# What squares of pair operators can't prove: two S–H σ bonds and one lone pair of the sulfonium ion

The sulfonium ion (H₃S⁺, SMILES [SH3+]). Bond lengths in Å: S–H3, S–H4 1.36. We keep 6 electrons in 5 localized RHF/6-31G orbitals, and freeze the other 12. Filled in the mean field: 1 = σ(S–H3), 2 = sp(S), 3 = σ(S–H4). Empty: 4 = σ*(S–H4), 5 = σ*(S–H3). Only the repulsion integrals that round to at least 10 millihartree in size are kept, and the mean field of the others is included in h.

H = Σ h_pq E_pq + ½ Σ (pq|rs) (E_pq E_rs − δ_qr E_ps), where E_pq = a†_p↑ a_q↑ + a†_p↓ a_q↓. It is defined by these rounded integrals, in millihartree, with h_pq = h_qp and (pq|rs) = (qp|rs) = (rs|pq). Any others are zero.
h11 = −3101, h22 = −3002, h33 = −3101, h44 = −2305, h55 = −2305, h12 = −180, h13 = −164, h14 = −50, h15 = −238, h23 = −180, h24 = −88, h25 = −88, h34 = −238, h35 = −50, h45 = 45
(11|11) = 604, (11|22) = 388, (11|33) = 371, (11|44) = 347, (11|55) = 541, (22|22) = 604, (22|33) = 388, (22|44) = 374, (22|55) = 374, (33|33) = 604, (33|44) = 541, (33|55) = 347, (44|44) = 541, (44|55) = 325, (55|55) = 541
(12|12) = 28, (13|13) = 19, (14|14) = 16, (15|15) = 141, (23|23) = 28, (24|24) = 37, (25|25) = 37, (34|34) = 141, (35|35) = 16, (45|45) = 11
(11|12) = 30, (11|13) = 22, (11|14) = 14, (11|15) = −40, (11|25) = 50, (11|34) = 67, (11|35) = 25, (22|12) = 14, (22|14) = −13, (22|15) = 93, (22|23) = 14, (22|34) = 93, (22|35) = −13, (22|45) = −18, (33|13) = 22, (33|14) = 25, (33|15) = 67, (33|23) = 30, (33|24) = 50, (33|34) = −40, (33|35) = 14, (44|13) = 11, (44|14) = 18, (44|15) = 59, (44|23) = 12, (44|24) = 36, (44|34) = −78, (55|12) = 12, (55|13) = 11, (55|15) = −78, (55|25) = 36, (55|34) = 59, (55|35) = 18
(12|15) = 13, (12|24) = −12, (12|25) = 28, (13|14) = 15, (13|35) = 15, (13|45) = 12, (14|35) = 12, (14|45) = 12, (15|25) = −13, (15|34) = 25, (23|24) = 28, (23|25) = −12, (23|34) = 13, (24|25) = −13, (24|34) = −13, (35|45) = 12

Proved bounds are rounded outwards, and gaps and percentages come from the printed numbers. Means, estimates and other approximate numbers below are rounded one at a time, so a list of them can miss its exact total in the last digit, and one that shows as zero may just be small.

A lower bound L on the lowest energy E of 6 electrons is proved by writing H − L as a sum of squares |A|² = A†A, plus terms that vanish for 6 electrons. Suppose that each A is a linear combination of annihilators and products of two annihilators, or is the adjoint of one. These are the D and Q conditions on the two-electron density matrix. How high can L be? It can't exceed the mean of H under any linear rule for taking means that gives 1 the mean 1, those vanishing terms the mean 0, and each such square a nonnegative mean, even if no state has those means. The aim is to build such a rule by hand, with as low an energy as possible, and then to find a square of another type that rules it out.

## How pairs couple

The mean-field determinant Φ = |22200⟩ has the energy −2·3101 − 2·3002 − 2·3101 + 604 + 604 + 604 + 4·388 + 4·371 + 4·388 − 2·28 − 2·19 − 2·28 = −12158. Let P_pp = a_p↓ a_p↑ and P_pq = a_q↓ a_p↑ + a_p↓ a_q↑ remove singlet pairs, and let R_pq = (√2 a_q↑ a_p↑, a_q↓ a_p↑ + a_q↑ a_p↓, √2 a_q↓ a_p↓) remove a triplet pair. Write P12 for P_pq with p = 1 and q = 2, and so on. Each of these operators with p ≠ q is √2 times a normalized one.

H moves a normalized pair from the filled orbitals i, j to the empty orbitals a, b with the amplitude (ia|jb) + (ib|ja) for a singlet and (ia|jb) − (ib|ja) for a triplet, except that each doubly occupied orbital brings a factor 1/√2. Where that factor occurs once, we use 0.7, which keeps the numbers rational and just shrinks that excitation by 1%.

| singlet from | to 44 | to 45 | to 55 |
| --- | --- | --- | --- |
| 11 | 16 | 0 | 141 |
| 12 | 0 | 0 | −18.2 |
| 13 | 0 | 37 | 0 |
| 22 | 37 | −18.2 | 37 |
| 23 | −18.2 | 0 | 0 |
| 33 | 141 | 0 | 16 |

| triplet from | to 45 |
| --- | --- |
| 12 | 0 |
| 13 | −13 |
| 23 | 0 |

## A density matrix that no state has

In a real state, each excitation with the amplitude t has to be paid for with a probability t² of being excited. But pair operators can't tell whether several excitations share the same probability. Choose some filled orbitals and as many empty ones, and let Ω be Φ with all the electrons of the first moved into the second. Match the pairs in the first set one-to-one with those in the second, singlets with singlets and triplets with triplets, and let χ be the sum of those pair excitations of Φ, each with the sign that lowers the energy. Then take means with
ρ = (|Φ⟩⟨Φ| + t |χ⟩⟨Φ| + t |Φ⟩⟨χ| + t² |Ω⟩⟨Ω|)/(1 + t²).
With two or more orbitals in each set, this isn't a positive operator. But if A removes two electrons, with the vectors of coefficients x on the chosen filled pairs and y on the chosen empty ones, then |AΦ| ≥ |x|, |AΩ| ≥ |y| and |⟨Aχ|AΦ⟩| ≤ |x||y|. So the mean of |A|² is at least (|x| − t|y|)²/(1 + t²) ≥ 0. The same holds if A adds two, with x and y exchanged, and operators that add or remove one electron don't see χ at all. With v = −⟨χ|H|Φ⟩, which is the sum of the sizes of the matched amplitudes with each triplet counted three times, and Δ for the energy of Ω above Φ, the mean of H lies (2tv − t²Δ)/(1 + t²) below that in Φ. The best t makes this √(Δ²/4 + v²) − Δ/2. Of the choices that empty just one orbital, the table has only the main ones.

| emptied | filled | v for the best matching | Δ | lowering |
| --- | --- | --- | --- | --- |
| 1 | 5 | 141 | 1365 | 14.4 |
| 3 | 4 | 141 | 1365 | 14.4 |
| 12 | 45 | 141 + 37 = 178 | 2938 | 10.7 |
| 13 | 45 | 141 + 37 + 141 + 3·13 = 358 | 2742 | 46.0 |
| 23 | 45 | 37 + 141 = 178 | 2938 | 10.7 |

The best choice has Ω = |02022⟩ and
χ = (−P55†P11 − 0.5 P45†P13 − P44†P33 + 0.5 R45†·R13) Φ.
The best t is the unrounded lowering divided by v, so take t = 0.13. The mean of H is then −12158 − 46.7402/1.0169 ≤ −12203.9, and no proof from these squares can give a higher L.

For comparison, diagonalizing gives E ≈ −12193.1, and solving the semidefinite program shows that the best such proof gives L ≈ −12225.5 (both computed, not proved). So the true correlation energy is about 35.1, these squares allow 67.5, and ρ accounts for 33% of the difference.

## Looking for a square that it makes negative

The flaw in ρ is that one rare event, Ω, supports many excitations at once. An operator that undoes one electron's excitation can see that, because it meets every pair excitation that this electron is part of. So try squares of A + Σ c B, where A is E_ia, or the spin vector S_ia = ½ a_i† σ a_a with σ the Pauli matrices, and each B is an excitation E_bj or S_bj. Here i and j are among the orbitals that Ω empties, and a and b among those that it fills. Leaving out the factor 1/(1 + t²), the mean of |E_ia|² is 2t², from Ω, that of |E_bj|² is 2, from Φ, and that of E_ia†E_bj is t m, where m = ⟨χ|E_ai E_bj|Φ⟩. Different B have no cross terms. The best coefficients are therefore c = −t m/2, and leave (2 − Σ m²/2) t². For spin vectors, with m = ⟨χ|S_ai·S_bj|Φ⟩, each 2 becomes 1.5.

| A | m | lowest mean, divided by t² |
| --- | --- | --- |
| E15 | −2 with E51, −4 with E43 | −8.00 |
| E34 | −4 with E51, −2 with E43 | −8.00 |

The lowest mean is exactly zero for the other choices of A, which are E14, E35, S14, S15, S34 and S35.

So ρ fails the G condition. Take the square |E15 + 0.13 E51 + 0.26 E43|². Its values in Φ, between Φ and χ, and in Ω are 0.169, −1.3 and 2, so its mean is
(0.169 − 2.6 t + 2 t²)/(1 + t²) ≈ −0.13.
A square can't have a negative mean in any state, so no state, pure or mixed, has the one- and two-electron density matrices of ρ.

## What such squares add to the proof

A square can raise L only if it is negative under every rule that reaches L, and it stays useful in a tight proof only if it is nearly zero in the true ground state. These can pull apart, so beside each of the most negative ones, up to five in all, try the same operators with the coefficients that make it smallest in the ground state. The last column is the rise in the best L when that one square is allowed too (computed, not proved).

| operator to square | mean with ρ | mean in the ground state | rise in L |
| --- | --- | --- | --- |
| E15 + 0.13 E51 + 0.26 E43 | −0.133 | 0.117 | 0.2 |
| E15 + 0.11 E51 + 0.02 E43 | −0.019 | 0.001 | 9.4 |
| E34 + 0.26 E51 + 0.13 E43 | −0.133 | 0.117 | 0.2 |
| E34 + 0.02 E51 + 0.11 E43 | −0.019 | 0.001 | 9.4 |

## Result

It is proved that squares of pair operators alone can't give a bound above −12203.9 for this Hamiltonian, which is about 11 millihartree below the computed E. With all the squares in the last table they would give about −12209.9, and with every square of a one-electron operator (the full G condition) about −12194.6.

# The same method for two S–H σ bonds and one lone pair of the sulfonium ion with its S–H4 bond stretched to 1.75 Å

The sulfonium ion (H₃S⁺, SMILES [SH3+]), with its S–H4 bond stretched from 1.36 to 1.75 Å. Bond lengths in Å: S–H3 1.35. We keep 6 electrons in 5 localized RHF/6-31G orbitals, and freeze the other 12. Filled in the mean field: 1 = σ(S–H3), 2 = sp(S), 3 = σ(S–H4). Empty: 4 = σ*(S–H4), 5 = σ*(S–H3). Only the repulsion integrals that round to at least 10 millihartree in size are kept, and the mean field of the others is included in h.

H = Σ h_pq E_pq + ½ Σ (pq|rs) (E_pq E_rs − δ_qr E_ps), where E_pq = a†_p↑ a_q↑ + a†_p↓ a_q↓. It is defined by these rounded integrals, in millihartree, with h_pq = h_qp and (pq|rs) = (qp|rs) = (rs|pq). Any others are zero.
h11 = −3052, h22 = −2995, h33 = −2763, h44 = −2223, h55 = −2261, h12 = −187, h13 = −128, h14 = −13, h15 = −225, h23 = −158, h24 = −73, h25 = −79, h34 = −315, h35 = −37, h45 = 24
(11|11) = 604, (11|22) = 386, (11|33) = 353, (11|44) = 314, (11|55) = 542, (22|22) = 604, (22|33) = 377, (22|44) = 340, (22|55) = 374, (33|33) = 496, (33|44) = 471, (33|55) = 330, (44|44) = 520, (44|55) = 296, (55|55) = 542
(12|12) = 27, (13|13) = 19, (14|14) = 14, (15|15) = 141, (23|23) = 35, (24|24) = 33, (25|25) = 39, (34|34) = 141, (35|35) = 14
(11|12) = 34, (11|13) = 18, (11|15) = −40, (11|25) = 53, (11|34) = 80, (11|35) = 19, (22|14) = −12, (22|15) = 94, (22|25) = −15, (22|34) = 107, (22|35) = −12, (22|45) = −14, (33|13) = 20, (33|14) = 19, (33|15) = 59, (33|23) = 36, (33|24) = 36, (33|34) = −12, (33|35) = 11, (44|14) = 17, (44|15) = 49, (44|23) = 19, (44|24) = 29, (44|34) = −86, (55|12) = 14, (55|15) = −78, (55|25) = 38, (55|34) = 71, (55|35) = 14
(12|15) = 13, (12|25) = 29, (13|14) = 15, (13|35) = 14, (13|45) = 11, (14|35) = 11, (14|45) = 10, (15|25) = −15, (15|34) = 28, (23|24) = 32, (23|25) = −11, (24|25) = −10, (24|34) = −10, (35|45) = 10

A lower bound L on the lowest energy E of 6 electrons is proved by writing H − L as a sum of squares |A|² = A†A, plus terms that vanish for 6 electrons. Suppose that each A is a linear combination of annihilators and products of two annihilators, or is the adjoint of one.

## How pairs couple

The mean-field determinant Φ = |22200⟩ has the energy −2·3052 − 2·2995 − 2·2763 + 604 + 604 + 496 + 4·386 + 4·353 + 4·377 − 2·27 − 2·19 − 2·35 = −11614.

| singlet from | to 44 | to 45 | to 55 |
| --- | --- | --- | --- |
| 11 | 14 | 0 | 141 |
| 12 | 0 | 0 | −21 |
| 13 | 0 | 39 | 0 |
| 22 | 33 | −14 | 39 |
| 23 | −14 | 0 | 0 |
| 33 | 141 | 0 | 14 |

| triplet from | to 45 |
| --- | --- |
| 12 | 0 |
| 13 | −17 |
| 23 | 0 |

## A density matrix that no state has

Of the choices that empty just one orbital, the table has only the main ones.

| emptied | filled | v for the best matching | Δ | lowering |
| --- | --- | --- | --- | --- |
| 1 | 5 | 141 | 1366 | 14.4 |
| 3 | 4 | 141 | 814 | 23.7 |
| 12 | 45 | 141 + 33 = 174 | 2756 | 10.9 |
| 13 | 45 | 141 + 39 + 141 + 3·17 = 372 | 2218 | 60.7 |
| 23 | 45 | 39 + 141 = 180 | 2506 | 12.9 |

The best choice has Ω = |02022⟩ and
χ = (−P55†P11 − 0.5 P45†P13 − P44†P33 + 0.5 R45†·R13) Φ.
The best t is the unrounded lowering divided by v, so take t = 0.16. The mean of H is then −11614 − 62.2592/1.0256 ≤ −11674.7, and no proof from these squares can give a higher L.

For comparison, diagonalizing gives E ≈ −11660.6, and solving the semidefinite program shows that the best such proof gives L ≈ −11697.2 (both computed, not proved). So the true correlation energy is about 46.6, these squares allow 83.2, and ρ accounts for 39% of the difference.

## Looking for a square that it makes negative

| A | m | lowest mean, divided by t² |
| --- | --- | --- |
| E15 | −2 with E51, −4 with E43 | −8.00 |
| E34 | −4 with E51, −2 with E43 | −8.00 |

The lowest mean is exactly zero for the other choices of A, which are E14, E35, S14, S15, S34 and S35.

So ρ fails the G condition. Take the square |E15 + 0.16 E51 + 0.32 E43|². Its values in Φ, between Φ and χ, and in Ω are 0.256, −1.6 and 2, so its mean is
(0.256 − 3.2 t + 2 t²)/(1 + t²) ≈ −0.20.
A square can't have a negative mean in any state, so no state, pure or mixed, has the one- and two-electron density matrices of ρ.

## What such squares add to the proof

The last column is the rise in the best L when that one square is allowed too (computed, not proved).

| operator to square | mean with ρ | mean in the ground state | rise in L |
| --- | --- | --- | --- |
| E15 + 0.16 E51 + 0.32 E43 | −0.200 | 0.175 | 1.0 |
| E15 + 0.11 E51 + 0.03 E43 | −0.031 | 0.002 | 9.8 |
| E34 + 0.32 E51 + 0.16 E43 | −0.200 | 0.180 | 0.9 |
| E34 + 0.02 E51 + 0.18 E43 | −0.023 | 0.007 | 7.2 |

## Result

It is proved that squares of pair operators alone can't give a bound above −11674.7 for this Hamiltonian, which is about 14 millihartree below the computed E. With all the squares in the last table they would give about −11681.9, and with every square of a one-electron operator (the full G condition) about −11662.4.

# The same method for two S–H σ bonds and one lone pair of the sulfonium ion with its S–H4 bond stretched to 2.35 Å

The sulfonium ion (H₃S⁺, SMILES [SH3+]), with its S–H4 bond stretched from 1.36 to 2.35 Å. Bond lengths in Å: S–H3 1.36. We keep 6 electrons in 5 localized RHF/6-31G orbitals, and freeze the other 12. Filled in the mean field: 1 = σ(S–H3), 2 = sp(S), 3 = σ(S–H4). Empty: 4 = σ*(S–H4), 5 = σ*(S–H3). Only the repulsion integrals that round to at least 10 millihartree in size are kept, and the mean field of the others is included in h.

H = Σ h_pq E_pq + ½ Σ (pq|rs) (E_pq E_rs − δ_qr E_ps), where E_pq = a†_p↑ a_q↑ + a†_p↓ a_q↓. It is defined by these rounded integrals, in millihartree, with h_pq = h_qp and (pq|rs) = (qp|rs) = (rs|pq). Any others are zero.
h11 = −2993, h22 = −2972, h33 = −2504, h44 = −2009, h55 = −2216, h12 = −188, h13 = −95, h14 = 1, h15 = −218, h23 = −123, h24 = −45, h25 = −79, h34 = −391, h35 = −24, h45 = −3
(11|11) = 602, (11|22) = 383, (11|33) = 340, (11|44) = 266, (11|55) = 541, (22|22) = 600, (22|33) = 375, (22|44) = 289, (22|55) = 375, (33|33) = 417, (33|44) = 390, (33|55) = 320, (44|44) = 507, (44|55) = 253, (55|55) = 540
(12|12) = 27, (13|13) = 19, (14|14) = 11, (15|15) = 142, (23|23) = 45, (24|24) = 26, (25|25) = 41, (34|34) = 134, (35|35) = 13
(11|12) = 35, (11|13) = 16, (11|15) = −41, (11|25) = 56, (11|34) = 92, (11|35) = 12, (22|14) = −11, (22|15) = 95, (22|25) = −19, (22|34) = 117, (33|13) = 15, (33|14) = 11, (33|15) = 56, (33|23) = 32, (33|24) = 22, (33|34) = 22, (44|14) = 15, (44|15) = 36, (44|23) = 19, (44|24) = 20, (44|34) = −104, (55|12) = 15, (55|13) = 10, (55|15) = −76, (55|25) = 40, (55|34) = 82
(12|15) = 13, (12|25) = 29, (13|14) = 13, (13|23) = 11, (13|35) = 14, (13|45) = 10, (14|23) = 10, (15|25) = −16, (15|34) = 29, (23|24) = 34

A lower bound L on the lowest energy E of 6 electrons is proved by writing H − L as a sum of squares |A|² = A†A, plus terms that vanish for 6 electrons. Suppose that each A is a linear combination of annihilators and products of two annihilators, or is the adjoint of one.

## How pairs couple

The mean-field determinant Φ = |22200⟩ has the energy −2·2993 − 2·2972 − 2·2504 + 602 + 600 + 417 + 4·383 + 4·340 + 4·375 − 2·27 − 2·19 − 2·45 = −11109.

| singlet from | to 44 | to 45 | to 55 |
| --- | --- | --- | --- |
| 11 | 11 | 0 | 142 |
| 12 | 0 | 0 | −22.4 |
| 13 | 0 | 29 | 0 |
| 22 | 26 | 0 | 41 |
| 23 | 0 | 0 | 0 |
| 33 | 134 | 0 | 13 |

| triplet from | to 45 |
| --- | --- |
| 12 | 0 |
| 13 | −29 |
| 23 | 0 |

## A density matrix that no state has

Of the choices that empty just one orbital, the table has only the main ones.

| emptied | filled | v for the best matching | Δ | lowering |
| --- | --- | --- | --- | --- |
| 1 | 5 | 142 | 1364 | 14.6 |
| 3 | 4 | 134 | 494 | 34.0 |
| 12 | 45 | 142 + 26 = 168 | 2673 | 10.5 |
| 13 | 45 | 142 + 29 + 134 + 3·29 = 392 | 1896 | 77.8 |
| 23 | 45 | 41 + 134 = 175 | 2256 | 13.5 |

The best choice has Ω = |02022⟩ and
χ = (−P55†P11 − 0.5 P45†P13 − P44†P33 + 0.5 R45†·R13) Φ.
The best t is the unrounded lowering divided by v, so take t = 0.2. The mean of H is then −11109 − 80.96/1.04 ≤ −11186.8, and no proof from these squares can give a higher L.

For comparison, diagonalizing gives E ≈ −11173.2, and solving the semidefinite program shows that the best such proof gives L ≈ −11210.2 (both computed, not proved). So the true correlation energy is about 64.2, these squares allow 101.2, and ρ accounts for 37% of the difference.

## Looking for a square that it makes negative

| A | m | lowest mean, divided by t² |
| --- | --- | --- |
| E15 | −2 with E51, −4 with E43 | −8.00 |
| E34 | −4 with E51, −2 with E43 | −8.00 |

The lowest mean is exactly zero for the other choices of A, which are E14, E35, S14, S15, S34 and S35.

So ρ fails the G condition. Take the square |E15 + 0.2 E51 + 0.4 E43|². Its values in Φ, between Φ and χ, and in Ω are 0.4, −2 and 2, so its mean is
(0.4 − 4 t + 2 t²)/(1 + t²) ≈ −0.31.
A square can't have a negative mean in any state, so no state, pure or mixed, has the one- and two-electron density matrices of ρ.

## What such squares add to the proof

The last column is the rise in the best L when that one square is allowed too (computed, not proved).

| operator to square | mean with ρ | mean in the ground state | rise in L |
| --- | --- | --- | --- |
| E15 + 0.2 E51 + 0.4 E43 | −0.308 | 0.263 | 3.9 |
| E15 + 0.11 E51 + 0.03 E43 | −0.029 | 0.002 | 5.3 |
| E34 + 0.4 E51 + 0.2 E43 | −0.308 | 0.366 | 0.5 |
| E34 + 0.03 E51 + 0.31 E43 | −0.021 | 0.074 | 0.0 |

## Result

It is proved that squares of pair operators alone can't give a bound above −11186.8 for this Hamiltonian, which is about 14 millihartree below the computed E. With all the squares in the last table they would give about −11199.4, and with every square of a one-electron operator (the full G condition) about −11174.8.